How small can the einsteinium atom be?

The einsteinium atom has 99 electrons and a fixed nucleus, with H = Σᵢ(−½∇ᵢ² − 99/rᵢ) + W (continuum, nonrelativistic, atomic units), where W sums 1/rᵢⱼ over 4851 pairs. What do bounds on energies prove about ⟨Σrᵢ⟩, ⟨Σrᵢ²⟩ and ⟨Σ1/rᵢ²⟩ in an exact ground state, of energy E?

Bounds are rounded outwards (lower ones down, upper ones up), as are the two percentages that pin ⟨Σ1/rᵢ²⟩. The gap and percentages come from the printed numbers.

The Hartree–Fock determinant [Rn] 5f¹² 7s ⁴H gives E ≤ −30545. So for an observable A and any number t, a lower bound L on H + tA gives, in the ground state, t⟨A⟩ ≥ L − E ≥ L + 30545. Smearing the 99 electrons to Gaussians of width s lowers their repulsion, and their difference from a screening charge (charges q shaped like exp(−r²/a²)) has a positive Coulomb energy. Dropping that square gives Onsager's inequality W ≥ Σᵢu(rᵢ) − D, with u(r) = maxₛ[Σq erf(r/√(a² + s²))/r − 1/(√(2π)s)] and D = ΣΣqq′/√(π(a² + a′²)). That leaves independent electrons, whose lowest levels we add up. At t = 0, (q, a) = (3.9, 0.022), (15.1, 0.079), (38.8, 0.24), (39.2, 0.81) gives D ≤ 11886.82 (the unrounded sum of self-energies near 276, 1151, 2502, 757 and cross terms near 810, 708, 213, 2616, 821, 2031). At a few radii, with one term for each Gaussian and the smeared electron's self-energy last, adding the terms as rounded:

r | best s | u(r) | screened charge 99 − ru
0.01 | 0.011 | 170 + 213 + 182 + 55 − 36 = 584 | 93.2
0.03 | 0.016 | 115 + 202 + 181 + 55 − 25 = 528 | 83.2
0.1 | 0.034 | 39.0 + 135.9 + 170.9 + 54.3 − 11.7 = 388.4 | 60.2
0.3 | 0.081 | 13.0 + 50.3 + 117.2 + 52.0 − 4.9 = 227.6 | 30.7
1 | 0.28 | 3.90 + 15.10 + 38.80 + 35.32 − 1.42 = 91.70 | 7.3
3 | 1.2 | 1.30 + 5.03 + 12.93 + 13.02 − 0.33 = 31.95 | 3.2
10 | 4.2 | 0.390 + 1.509 + 3.877 + 3.916 − 0.095 = 9.597 | 3.0

Lower bounds on the filled levels of −½∇² − 99/r + u are 1s² −4332.65, 2s² −767.86, 2p⁶ −746.74, 3s² −199.72, 3p⁶ −188.76, 3d¹⁰ −167.80, 4s² −52.69, 4p⁶ −47.40, 4d¹⁰ −37.35, 4f¹⁴ −23.27, 5s² −11.65, 5p⁶ −9.45, 5d¹⁰ −5.50, 6s² −1.73, 6p⁶ −1.22, 5f¹³ −0.80, so E ≥ −19136.70 − 11886.82 ≥ −31024. That gap, 479 or 1.6% of the upper bound's size, gets divided by t, so t can't be small, while a large t distorts the atom.

The virial theorem puts the kinetic energy at T ≤ 31024. Hardy's inequality gives ⟨Σ1/rᵢ²⟩ ≤ 8T ≤ 248192. Filling oscillator shells, 2 × 1.5 + 6 × 2.5 + 12 × 3.5 + 20 × 4.5 + 30 × 5.5 + 29 × 6.5 = 503.5, gives ⟨Σrᵢ²⟩ ≥ 503.5²/2T ≥ 4.0. Filling hydrogenic ones gives ⟨Σ1/rᵢ⟩ ≤ 2√((2/2 + 8/8 + 18/18 + 32/32 + 39/50)T) ≤ 771, so ⟨Σrᵢ⟩ ≥ 99²/771 ≥ 12.7. Adding tA to the one-electron potential, and refitting the screening, gives, around the best t:

A | t | L | ⟨A⟩
Σ1/rᵢ² | −0.02 | −32174 | ≤ 81450
Σ1/rᵢ² | −0.05 | −34416 | ≤ 77420
Σ1/rᵢ² | −0.1 | −41744 | ≤ 111990
Σ1/rᵢ² | 0.03 | −29618 | ≥ 30900
Σ1/rᵢ² | 0.07 | −28134 | ≥ 34442
Σ1/rᵢ² | 0.15 | −25941 | ≥ 30693
Σrᵢ | 50 | −28992 | ≥ 31.0
Σrᵢ | 100 | −27302 | ≥ 32.4
Σrᵢ | 200 | −24272 | ≥ 31.3
Σrᵢ² | 50 | −29837 | ≥ 14.1
Σrᵢ² | 100 | −29037 | ≥ 15.0
Σrᵢ² | 200 | −27729 | ≥ 14.0

With the term 100r², (q, a) = (2.3, 0.017), (9.2, 0.054), (24.9, 0.15), (62.4, 0.4) gives D ≤ 14866.51 and, per electron, the lower bounds 1s² −4284.75, 2s² −721.15, 2p⁶ −699.91, 3s² −154.89, 3p⁶ −143.87, 3d¹⁰ −122.60, 4s² −8.31, 4p⁶ −3.02, 4d¹⁰ 7.03, 4f¹⁴ 21.00, 5s² 43.97, 5p⁶ 46.61, 5d¹⁰ 51.41, 5f¹⁴ 57.26, 5g⁷ 61.09, so H + tA ≥ −14169.73 − 14866.51 ≥ −29037. Hence ⟨Σrᵢ²⟩ ≥ (−29037 + 30545)/100 ≥ 15.0. Compared with t = 0, this filling has 1 more in 5f and 7 more in 5g, with 2 fewer in 6s and 6 fewer in 6p.

With the term 100r, (q, a) = (2.5, 0.017), (9.3, 0.056), (26.4, 0.15), (60.8, 0.41) gives D ≤ 14993.72 and, per electron, the lower bounds 1s² −4275.46, 2s² −710.40, 2p⁶ −689.79, 3s² −139.70, 3p⁶ −129.04, 3d¹⁰ −108.65, 4s² 12.48, 4p⁶ 17.63, 4d¹⁰ 27.34, 4f¹⁴ 40.64, 5s² 66.01, 5p⁶ 68.55, 5d¹⁰ 73.20, 5f¹⁴ 79.02, 5g⁷ 83.96, so H + tA ≥ −12308.18 − 14993.72 ≥ −27302. Hence ⟨Σrᵢ⟩ ≥ (−27302 + 30545)/100 ≥ 32.4.

The term −0.05/r² lowers the effective l of s states to √(¼ − 0.1) − ½ = −0.11. Then (q, a) = (3.5, 0.018), (15.5, 0.074), (39.2, 0.24), (38.6, 0.8) gives D ≤ 12115.94 and, per electron, the lower bounds 1s² −5625.51, 2s² −897.29, 2p⁶ −776.29, 3s² −228.78, 3p⁶ −194.80, 3d¹⁰ −169.64, 4s² −60.36, 4p⁶ −48.65, 4d¹⁰ −37.46, 4f¹⁴ −23.03, 5s² −13.73, 5p⁶ −9.74, 5d¹⁰ −5.50, 6s² −2.14, 6p⁶ −1.34, 5f¹³ −0.80, so H + tA ≥ −22299.36 − 12115.94 ≥ −34416. Hence ⟨Σ1/rᵢ²⟩ ≤ (−34416 + 30545)/(−0.05) ≤ 77420.

For comparison, per electron in the determinant's (not canonical) orbitals:

subshell | ⟨1/r²⟩ | ⟨r⟩ | ⟨r²⟩
1s | 19416 | 0.0153 | 0.000313
2s | 2216 | 0.0637 | 0.00475
2p | 741 | 0.0537 | 0.00348
3s | 527 | 0.158 | 0.0282
3p | 177 | 0.149 | 0.0257
3d | 104 | 0.129 | 0.0193
4s | 148 | 0.331 | 0.123
4p | 49.5 | 0.330 | 0.123
4d | 28.1 | 0.323 | 0.120
4f | 17.7 | 0.305 | 0.108
5s | 39.8 | 0.673 | 0.505
5p | 13.0 | 0.698 | 0.545
5d | 6.55 | 0.768 | 0.669
5f | 2.62 | 1.07 | 1.40
6s | 6.24 | 1.61 | 2.89
6p | 1.76 | 1.84 | 3.82
7s | 0.280 | 5.84 | 38.7
sum over all 99 | 52266 | 59.3 | 99.3

So ⟨Σ1/rᵢ²⟩, of which 1s supplies 74%, is pinned between 65% and 149% of the determinant's value. The bound on ⟨Σrᵢ⟩ reaches 55% (from T alone, 21%), and that on ⟨Σrᵢ²⟩, of which 7s supplies 39%, reaches 15% (from T alone, 4.0%). Neither gets an upper bound, since for t < 0 the energy is unbounded below.